A lower bound on the ²P energy of K¹⁴⁺, starting from three moments of the distance between electrons

In K¹⁴⁺, N = 5 electrons move around a fixed nucleus of charge Z = 19. In atomic units their nonrelativistic Hamiltonian is H = Σ h_i + Σ 1/r_ij, with h = −½∇² − Z/r and the second sum over the 10 pairs. We bound E, the lowest energy with total spin S = 1/2, orbital angular momentum L = 1 and even parity, in the continuum and not just in a basis set. H conserves those and the z components of S and L, so we fix them all. States and levels of H always mean those of this sector. Working is shown rounded, but the final bounds have been verified in interval arithmetic from the exact integrals. Bounds on E are rounded outwards, and the windows between them come from the printed numbers. Some other working uses unrounded values, so its last digits may not match, and a number printed as zero may only be small.

Shells and pairs
The levels of h are −Z²/2n², which is −180.5 for the K shell (1s) and −45.125 for the L shell (2s and 2p). Call everything orthogonal to them external, or X. There h ≥ −Z²/18 = −20.1. The lowest occupation of the shells is K²L³, with a one-electron energy of −(11/8)Z² = −496.375. Its only ²P term comes from the configuration 1s² 2s 2p².

The mean of any function of r₁₂ in a pair state is a combination of the direct and exchange radial integrals F^k and G^k of its k-th Legendre component. For Z = 1 these are:
integral | r₁₂ | 1/r₁₂ | 1/r₁₂²
F⁰(1s,1s) | 35/16 | 5/8 | 2/3
F⁰(1s,2s) | 1007/162 | 17/81 | 0.09007
G⁰(1s,2s) | −896/19683 | 16/729 | 512/10935
F⁰(1s,2p) | 2549/486 | 59/243 | 0.08833
G¹(1s,2p) | −896/2187 | 112/2187 | 256/3645
F⁰(2s,2s) | 2167/256 | 77/512 | 4/105
F⁰(2s,2p) | 2001/256 | 83/512 | 17/420
G¹(2s,2p) | −837/256 | 45/512 | 3/56
F⁰(2p,2p) | 1815/256 | 93/512 | 11/210
F²(2p,2p) | −165/256 | 45/512 | 2/21

They scale as 1/Z, Z and Z². Here are the pair states at Z = 19, with the mean number of pairs that the ²P term has in each.
pair | number | integrals | ⟨r₁₂⟩ | ⟨1/r₁₂⟩ | ⟨1/r₁₂²⟩
1s² ¹S | 1 | F⁰ | 0.1151 | 11.88 | 240.7
1s2s ¹S | 1/2 | F⁰ + G⁰ | 0.3248 | 4.405 | 49.42
1s2s ³S | 3/2 | F⁰ − G⁰ | 0.3296 | 3.571 | 15.61
1s2p ¹P° | 1 | F⁰ + (1/3)G¹ | 0.2689 | 4.938 | 40.34
1s2p ³P° | 3 | F⁰ − (1/3)G¹ | 0.2832 | 4.289 | 23.44
2s² ¹S | 0 | F⁰ | 0.4455 | 2.857 | 13.75
2s2p ¹P° | 3/2 | F⁰ + (1/3)G¹ | 0.3540 | 3.637 | 21.06
2s2p ³P° | 1/2 | F⁰ − (1/3)G¹ | 0.4688 | 2.523 | 8.165
2p² ¹S | 0 | F⁰ + (2/5)F² | 0.3596 | 4.119 | 32.66
2p² ³P | 1 | F⁰ − (1/5)F² | 0.3799 | 3.117 | 12.03
2p² ¹D | 0 | F⁰ + (1/25)F² | 0.3718 | 3.518 | 20.28
The pairs 2s² ¹S and 2p² ¹S have the same symmetry. The element between them, −G¹(2s,2p)/√3, is 0.09935 for r₁₂ and −0.9641 for 1/r₁₂.

The upper bound
Summed over the pairs, the repulsion is 11.88 + (1/2)·4.405 + (3/2)·3.571 + 4.938 + 3·4.289 + (3/2)·3.637 + (1/2)·2.523 + 3.117 = 47.1, so the hydrogenic state has the energy −449.3. With Z − q in place of Z in its orbitals, it has −(11/8)(Z² − q²) + 2.477(Z − q). That is least at q = 0.901, and gives E ≤ −450.4. Hydrogenic orbitals with the separate charges 18.6 for 1s, 17.5 for 2s and 16.7 for 2p, made orthogonal in order of n, give E ≤ −451.1.

A first lower bound
Bazley's inequality says that 1/r₁₂ ≥ Π(Π r₁₂ Π)⁻¹Π for any projector Π on pair states. For each pair we may choose Π according to where the other electrons are, since that commutes with everything that acts on the pair. Take Π to project on the KK, KL or LL pair states, whichever makes the number of K electrons 2. The resulting Hamiltonian conserves the occupation of the shells. With two K electrons, each pair within the K and L shells keeps a repulsion of 1/⟨r₁₂⟩. The exception is 2s² ¹S with 2p² ¹S, whose 2 × 2 matrix has to be inverted. That gives them 2.392 and 2.964, with −0.6609 between them. All other pairs keep nothing.

In K²L³ the repulsion kept is 8.686 + (1/2)·3.079 + (3/2)·3.034 + 3.719 + 3·3.531 + (3/2)·2.825 + (1/2)·2.133 + 2.632 = 37.0, which gives an energy of −459.4. In K²L²X, the K and L electrons must have spin 0 or 1. Of such terms, 1s² 2s² with 1s² 2p² ¹S keeps the least repulsion, 8.686 + 3.079 + 3·3.034 + 2.392 = 23.3 in 1s² 2s², likewise 26.0 in 1s² 2p², and −0.7 between them. The lower eigenvalue of that matrix is 23.1. In the same way, each other occupation that occurs in the sector has a floor under its energy.
occupation | one-electron energy ≥ | lowest term | repulsion kept | floor
K²L²X | −471.3 | 1s² 2s² with 1s² 2p² ¹S | 23.1 | −448.2
K²LX² | −446.2 | 1s² 2s ²S | 14.8 | −431.5
KL⁴ | −361.0 | – | 0 | −361.0
KL³X | −335.9 | – | 0 | −335.9
KL²X² | −310.9 | – | 0 | −310.9
L⁵ | −225.6 | – | 0 | −225.6
L⁴X | −200.6 | – | 0 | −200.6
L³X² | −175.5 | – | 0 | −175.5
Of the remaining occupations that symmetry doesn't rule out, K²X³ has the lowest floor, −412.5.
Every floor is higher, so E ≥ −459.4.

Spending the spare energy
The other occupations have energy to spare, and we can trade it for more repulsion in the lowest one. Write V = 1/r₁₂, W = Π(Π r₁₂ Π)⁻¹Π and Q = 1 − Π. Bazley's inequality loses Δ = ΠVΠ − W. For any operator Y, expanding (1 − r₁₂Y)†V(1 − r₁₂Y) ≥ 0 gives V ≥ Y + Y† − Y†r₁₂Y. With Y = (1 − τ)W + τVΠ, that is V ≥ ΠVΠ − (1 − τ)²Δ + τ(QVΠ + ΠVQ). The last term takes the pair out of Π, and we remove it by completing a square with any κ > 0:
V ≥ ΠVΠ − (1 − τ)²Δ − τ²σ²/κ − κQ, where σ² = ΠV²Π − (ΠVΠ)².
The best τ is Δκ/(Δκ + σ²), which recovers τΔ. In return, a pair that is outside Π now attracts with strength κ. We use this only where the other electrons' shells are those of K²L³ less a pair in Π, with its own κ and τ for KK, KL and LL pairs, and keep Bazley's inequality elsewhere.

For example, 1s2p ³P° has Δ = 4.289 − 1/0.2832 = 0.758 and σ² = 23.44 − 4.289² = 5.04. For small κ a class of pairs recovers about κΔ²/σ². Q can be divided as well. Let a pair with both electrons external pay κ′ in place of κ. If σ′² is the share of σ² that comes from such states, then σ²/κ becomes (σ² − σ′²)/κ + σ′²/κ′. Finding σ′² takes further exact integrals, beyond the three moments. Summed over the pairs:
pairs | Δ | σ² | σ′² | Δ²/σ²
KK | 3.19 | 99.7 | 69.2 | 0.10
KL | 4.96 | 50.4 | 18.7 | 0.49
LL | 1.90 | 15.0 | 8.54 | 0.24

Each other occupation pays for every pair whose removal leaves the same shells as removing a pair from K²L³. Its spare energy, the height of its floor above −459.4, has to cover both that payment and the gain in the bound.
occupation | spare energy | payment
K²L²X | 11.2 | 2κ_KL + 2κ_LL
K²LX² | 27.9 | κ′_LL
KL⁴ | 98.4 | 4κ_KK + 6κ_KL
KL³X | 123.4 | κ_KK + 3κ_KL
KL²X² | 148.5 | κ′_KL
L⁵ | 233.7 | 10κ_KK
L⁴X | 258.8 | 4κ_KK
L³X² | 283.9 | κ′_KK

The occupation with the least to spare for each payment is K²L²X. A unit of its spare energy buys at first 0.49/2 = 0.24 from KL pairs or 0.24/2 = 0.12 from LL pairs, if κ′ = κ. It pays nothing for KK pairs, so only the other occupations limit κ_KK. We optimize the prices in several forms, to two digits, and note which occupation has the least left over.
form | κ_KK | κ_KL | κ_LL | κ′_KK | κ′_KL | κ′_LL | least left over | gain
all equal | 2.3 | 2.3 | 2.3 | 2.3 | 2.3 | 2.3 | K²L²X | 1.6
only KK pairs | 23 | 0 | 0 | 23 | 0 | 0 | L⁵ | 1.4
only KK and KL pairs | 17 | 4.2 | 0 | 17 | 4.2 | 0 | K²L²X | 2.6
only KK and LL pairs | 23 | 0 | 4.5 | 23 | 0 | 4.5 | K²L²X | 2.0
κ′ = κ in each class | 18 | 3.6 | 0.66 | 18 | 3.6 | 0.66 | K²L²X | 2.6
all free | 19 | 2.7 | 0.9 | 280 | 140 | 24 | L³X² | 3.9

The proof
KK pairs: σ²/κ is 30.5/19 + 69.2/280 = 1.85, so take τ = 0.63 ≈ 3.19/(3.19 + 1.85). The loss is 0.37²·3.19 + 0.63²·1.85 = 1.17.
KL pairs: σ²/κ is 31.7/2.7 + 18.7/140 = 11.9, so take τ = 0.29 ≈ 4.96/(4.96 + 11.9). The loss is 0.71²·4.96 + 0.29²·11.9 = 3.50.
LL pairs: σ²/κ is 6.43/0.9 + 8.54/24 = 7.50, so take τ = 0.20 ≈ 1.90/(1.90 + 7.50). The loss is 0.80²·1.90 + 0.20²·7.50 = 1.51.
So K²L³ keeps a repulsion of 47.1 − 6.2 = 40.9, for an energy of −455.5. After paying, the lowest other floors are −175.5 − 280 = −455.5 for L³X², −431.5 − 24 = −455.5 for K²LX² and −448.2 − 2·2.7 − 2·0.9 = −455.4 for K²L²X.

Result
−455.5 ≤ E ≤ −451.1. The window of 4.4 is 9.3% of the hydrogenic state's repulsion, where Bazley's inequality alone left 8.3.